Bounds on LiHe₂H⁶⁺ (line with spacings R, 2R and R, R = 1.25 bohr) carried over from other molecules

Two electrons move in the continuum around fixed nuclei: He(1), He(2), Li and H lie on a line in that order, with spacings R, 2R and R, where R = 1.25. In atomic units Ĥ = h₁ + h₂ + 1/r₁₂, with h = −∇²/2 − 2/r_He(1) − 2/r_He(2) − 3/r_Li − 1/r_H. Energies omit the nuclear repulsion, 3/1.25 + 4/1.25 + 6/2.5 + 2/3.75 + 6/3.75 + 2/5 ≈ 10.533. The point group is C∞v, of whose rotations about the z axis only multiples of 45° are used to sort the states. How well do certified results for other charges and sizes bound the energy E of its lowest singlet and triplet, with no new integral?

Bounds are rounded outwards (lower ones down, upper ones up), with L/κ and its weighted sum rounded down and the cost of missing charge up. Percentages come from the printed numbers.

Let another molecule have the certified lower bound L, and fit on some of these centres when enlarged κ times. Scaling gives κT − ΣZ/r + 1/r₁₂ ≥ L/κ with its charges Z, where T is the kinetic energy. From a library of solved molecules of comparable charge and size, a linear program picks some, with weights w that use no more repulsion than Ĥ has (Σw ≤ 1), and leave a share t = 1 − Σwκ ≥ 0 of T. If charges totalling z are missing once w is rounded down, they and tT are bounded like a hydrogenic atom, which costs z²/t for singlets and 5z²/(8t) for triplets. Then E is at least Σ wL/κ less that cost. Each row names a molecule, its charges and the centres that it is put on, and κ is the first two centres' distance here over that in the molecule (rounded up if irrational).

singlets of diatomics | L | κ | Z at He(1) | Z at He(2) | Z at Li | Z at H | L/κ | w
Li₂⁴⁺ (3, 3) on Li, H | −11.539 | 1.25/2 = 0.625 | 0 | 0 | 3 | 3 | −18.463 | 1/3
Be₂⁶⁺ (4, 4) on He(1), Li | −18.805 | 3.75/2.5 = 1.5 | 4 | 0 | 4 | 0 | −12.537 | 0.25
Be₂⁶⁺ (4, 4) on He(2), Li | −18.805 | 2.5/2.5 = 1 | 0 | 4 | 4 | 0 | −18.805 | 0.25
C₂¹⁰⁺ (6, 6) on He(1), He(2) | −44.857 | 1.25/1.25 = 1 | 6 | 6 | 0 | 0 | −44.857 | 1/6
weighted sum |  | 1 | 2 | 2 | 3 | 1 | −21.4660 | 1

No charge is missing, so E ≥ −21.4660.

singlets of up to three centres | L | κ | Z at He(1) | Z at He(2) | Z at Li | Z at H | L/κ | w
Li₂He⁶⁺ (3, 2, 3) on He(1), He(2), Li | −13.951 | 1.25/1 = 1.25 | 3 | 2 | 3 | 0 | −11.161 | 0.5
Be₂⁶⁺ (4, 4) on He(2), Li | −18.805 | 2.5/2.5 = 1 | 0 | 4 | 4 | 0 | −18.805 | 0.125
C₂¹⁰⁺ (6, 6) on He(1), He(2) | −44.857 | 1.25/1.25 = 1 | 6 | 6 | 0 | 0 | −44.857 | 1/12
C₂¹⁰⁺ (6, 6) on Li, H | −44.857 | 1.25/1.25 = 1 | 0 | 0 | 6 | 6 | −44.857 | 1/6
weighted sum |  | 1 | 2 | 2 | 3 | 1 | −19.1454 | 0.875

No charge is missing, so E ≥ −19.1454.

singlets of up to four centres | L | κ | Z at He(1) | Z at He(2) | Z at Li | Z at H | L/κ | w
Li₂H₂⁶⁺ (1, 3, 3, 1) on He(1), He(2), Li, H | −13.143 | 1.25/1.25 = 1 | 1 | 3 | 3 | 1 | −13.143 | 0.5
Li₂H₂⁶⁺ (3, 1, 3, 1) on He(1), He(2), Li, H | −12.560 | 1.25/1.25 = 1 | 3 | 1 | 3 | 1 | −12.560 | 0.5
weighted sum |  | 1 | 2 | 2 | 3 | 1 | −12.8515 | 1

No charge is missing, so E ≥ −12.8515. From above, the library's best singlet trial function for this shape, that of LiHeH₂⁵⁺ (1, 3, 2, 1) on H, Li, He(2), He(1), with κ = 1, has T ≤ 7.277, 1/r₁₂ ≤ 1.562 and Σ1/r ≥ 1.640 at H, 5.360 at Li, 0.803 at He(2) and 0.533 at He(1), so E ≤ 7.277 + (1.562 − 1.640 − 3·5.360 − 2·0.803 − 2·0.533) ≤ −11.553.

triplets of diatomics | L | κ | Z at He(1) | Z at He(2) | Z at Li | Z at H | L/κ | w
LiHe³⁺ (3, 2) on He(1), He(2) | −8.111 | 1.25/2.5 = 0.5 | 3 | 2 | 0 | 0 | −16.222 | 0.4
B₂⁸⁺ (5, 5) on Li, H | −32.235 | 1.25/1.25 = 1 | 0 | 0 | 5 | 5 | −32.235 | 0.2
B₂⁸⁺ (5, 5) on He(1), Li | −29.508 | 3.75/2 = 1.875 | 5 | 0 | 5 | 0 | −15.738 | 0.16
B₂⁸⁺ (5, 5) on He(2), Li | −29.508 | 2.5/2 = 1.25 | 0 | 5 | 5 | 0 | −23.607 | 0.24
weighted sum |  | 1 | 2 | 2 | 3 | 1 | −21.1196 | 1

No charge is missing, so E ≥ −21.1196.

triplets of up to three centres | L | κ | Z at He(1) | Z at He(2) | Z at Li | Z at H | L/κ | w
Li₂He⁶⁺ (3, 2, 3) on He(1), He(2), Li | −13.885 | 1.25/1 = 1.25 | 3 | 2 | 3 | 0 | −11.108 | 0.47
BeLi⁵⁺ (4, 3) on He(1), He(2) | −15.518 | 1.25/2 = 0.625 | 4 | 3 | 0 | 0 | −24.829 | 0.147
BeLi⁵⁺ (4, 3) on H, Li | −15.518 | 1.25/2 = 0.625 | 0 | 0 | 3 | 4 | −24.829 | 0.029
Be₂⁶⁺ (4, 4) on He(2), Li | −18.805 | 2.5/2.5 = 1 | 0 | 4 | 4 | 0 | −18.805 | 0.154
C₂¹⁰⁺ (6, 6) on Li, H | −44.837 | 1.25/1.25 = 1 | 0 | 0 | 6 | 6 | −44.837 | 0.147
weighted sum |  | 0.9985 | 1.998 | 1.997 | 2.995 | 0.998 | −19.0777 | 0.947

With z = 0.002 + 0.003 + 0.005 + 0.002 and t = 0.0015, E ≥ −19.0777 − 0.0600 = −19.1377.

triplets of up to four centres | L | κ | Z at He(1) | Z at He(2) | Z at Li | Z at H | L/κ | w
BHeH⁶⁺ (2, 1, 5) on He(1), He(2), Li | −18.208 | 1.25/1 = 1.25 | 2 | 1 | 5 | 0 | −14.567 | 0.1875
BeHe₂⁶⁺ (2, 2, 4) on He(1), He(2), Li | −15.348 | 1.25/1 = 1.25 | 2 | 2 | 4 | 0 | −12.279 | 0.0625
Li₃He⁹⁺ (3, 3, 3, 2) on He(1), He(2), Li, H | −18.692 | 1.25/1 = 1.25 | 3 | 3 | 3 | 2 | −14.954 | 0.5
BLi⁶⁺ (5, 3) on Li, He(2) | −19.815 | 2.5/2.5 = 1 | 0 | 3 | 5 | 0 | −19.815 | 0.0625
weighted sum |  | 1 | 2 | 2 | 3 | 1 | −12.2142 | 0.8125

No charge is missing, so E ≥ −12.2142. From above, the library's best triplet trial function for this shape, that of LiHeH₂⁵⁺ (1, 3, 2, 1) on H, Li, He(2), He(1), with κ = 1, has T ≤ 6.558, 1/r₁₂ ≤ 0.392 and Σ1/r ≥ 1.086 at H, 3.391 at Li, 2.409 at He(2) and 1.112 at He(1), so E ≤ 6.558 + (0.392 − 1.086 − 3·3.391 − 2·2.409 − 2·1.112) ≤ −11.351.

Solving this system directly shows the losses. In brackets is each bound's distance from the direct upper bound, relative to the ionization energy (the ion's ground energy, from a separate trial function, less this level's upper bound: −6.637 + 11.579 = 4.942 for ¹Σ⁺, −6.637 + 11.521 = 4.884 for ³Σ⁺):

spin | direct enclosure | direct, without electron repulsion | carried lower bounds | carried upper bound
singlet | [−11.58388, −11.57934] | −13.284 (34%) | −21.4660 (200%), −19.1454 (153%), −12.8515 (26%) | −11.553 (0.53%)
triplet | [−11.5217534, −11.5216533] | −11.881 (7.4%) | −21.1196 (197%), −19.1377 (156%), −12.2142 (14%) | −11.351 (3.5%)